An exciton in a polarizable monolayer in a magnetic field

The Rytova–Keldysh attraction with screening length r₀ = 10 is v = ∫₀^∞ e^(−t) dt/√(r² + 100t²). In excitonic units the relative motion in the continuum plane has H = −½∇² + V, with V = −v + 0.125r² for equal masses and zero pseudomomentum in a field B = 1. Enclose E, the lowest level with angular momentum m = 1.

Bounds are rounded outwards (lower ones down, upper ones up), and coefficients so as to lower each tangent and raise the parabola. Gaps and percentages come from the printed numbers.

On radial functions, with measure r dr, H = −½(d²/dr² + (1/r)d/dr) + 0.5/r² + V. Near 0, v ≈ 0.1 ln(11.23/r) + 0.01r, and far out v ≈ 1/r − 100/r³. Since V ≥ −1/r, the Coulomb level with no nodes, n = 3/2, gives E ≥ −1²/(2·1.5²) = −2/9. V is convex in 1/r, so it lies above its tangent at r = 1.6, 0.8383 − 1.164/r. Hence E ≥ 0.8383 − 1.164²/(2·1.5²) ≥ 0.5372. V is concave in r², so it lies below the parabola −0.2367 + 0.1369r² that touches at r = 1.9. Its frequency is ω = √0.2738, so E ≤ −0.2367 + 2ω ≤ 0.8099.

The positive function ψ = r (r + 35)^(665) exp(−19.018r) has
  Hψ/ψ = V − 180.842162 + 0.027/r + 12675.47/(r + 35) − 220780/(r + 35)².
Interval arithmetic shows that this exceeds 0.78 everywhere, so by Barta's theorem E does too.
Some values, each from the unrounded v:
r | r·v | V | tangent | parabola | Hψ/ψ
0.06 | 0.0314 | −0.523 | −18.6 | −0.236 | 1.01
0.2 | 0.0809 | −0.400 | −4.98 | −0.231 | 0.805
0.5 | 0.158 | −0.285 | −1.49 | −0.202 | 0.795
0.9 | 0.235 | −0.159 | −0.455 | −0.126 | 0.800
1 | 0.251 | −0.126 | −0.326 | −0.0998 | 0.800
2 | 0.379 | 0.310 | 0.256 | 0.311 | 0.791
3 | 0.470 | 0.968 | 0.450 | 0.995 | 0.806
5 | 0.592 | 3.01 | 0.606 | 3.19 | 1.07
9 | 0.731 | 10.0 | 0.709 | 10.9 | 3.24

Temple's E ≥ ⟨H⟩ − variance/(ρ − ⟨H⟩) needs a floor ρ under all but one level of m = 1. The tangent at r = 2.2, with n = 5/2, gives 1.716 − 2.846²/(2·2.5²) ≥ 1.068. Counting nodes in a staircase below V gives ρ = 1.79. The trial φ = r (1 + 1.4r)exp(−1.4r) has Hφ = r (3.92 − 1.372r)exp(−1.4r) + Vφ, so ⟨H⟩ ≈ 0.490000 − 0.203081 + 0.558036 = 0.844955, the first term being kinetic, with variance 0.110. Subtracting 0.110/0.945 gives E ≥ 0.72.

Lehmann's and Ritz's bounds from r (1 + αr)exp(−αr), with a geometric sequence of α chosen afresh in each row. The moments (uncertified) are Ritz's, and the variance is that of the mixture with the highest Temple bound. Gaps are relative to the last ⟨v⟩.
functions | first α | ratio | ⟨r⟩ | ⟨v⟩ | variance | lower | upper | gap/⟨v⟩ | seconds, given the α
1 | 1.4 | – | 1.93 | 0.203 | 0.11 | 0.72 | 0.85 | 0.64 | 0.01
2 | 1.7 | 1.3 | 1.87 | 0.204 | 0.031 | 0.778 | 0.810 | 0.16 | 0.02
3 | 2 | 1.2 | 1.85 | 0.204 | 0.010 | 0.7907 | 0.8004 | 0.048 | 0.02
5 | 1 | 1.3 | 1.84 | 0.204 | 0.0035 | 0.7945 | 0.7974 | 0.014 | 0.02
8 | 2 | 1.2 | 1.84 | 0.204 | 0.0018 | 0.79659 | 0.79685 | 0.0013 | 0.04
12 | 1 | 1.2 | 1.84 | 0.204 | 3.7e-6 | 0.7968066 | 0.7968103 | 1.8e-5 | 0.05
17 | 0.7 | 1.2 | 1.84 | 0.204 | 3.4e-7 | 0.79680962 | 0.79680995 | 1.6e-6 | 0.06

So 0.79680962 ≤ E ≤ 0.79680995. Half of the variance comes from r < 3.7 with one function, and from r < 6.4 with 17. Relative to ⟨v⟩, the earlier lower bounds fall short of the best upper one by 500% (Coulomb), 127% (tangent) and 8.2% (Barta).

Some low levels:
m, level | tangent | parabola | lower | upper
0, 1 | −0.0055 | 0.2786 | 0.25041 | 0.25043
1, 1 | 0.5372 | 0.8099 | 0.79680 | 0.79681
0, 2 | 0.5372 | 1.3271 | 1.29532 | 1.29542
2, 1 | 1.068 | 1.3271 | 1.31862 | 1.31865
1, 2 | 1.068 | 1.841 | 1.81722 | 1.81742
0, 3 | 1.068 | 2.349 | 2.3149 | 2.3163
So 2p lies at least 0.498 below 2s.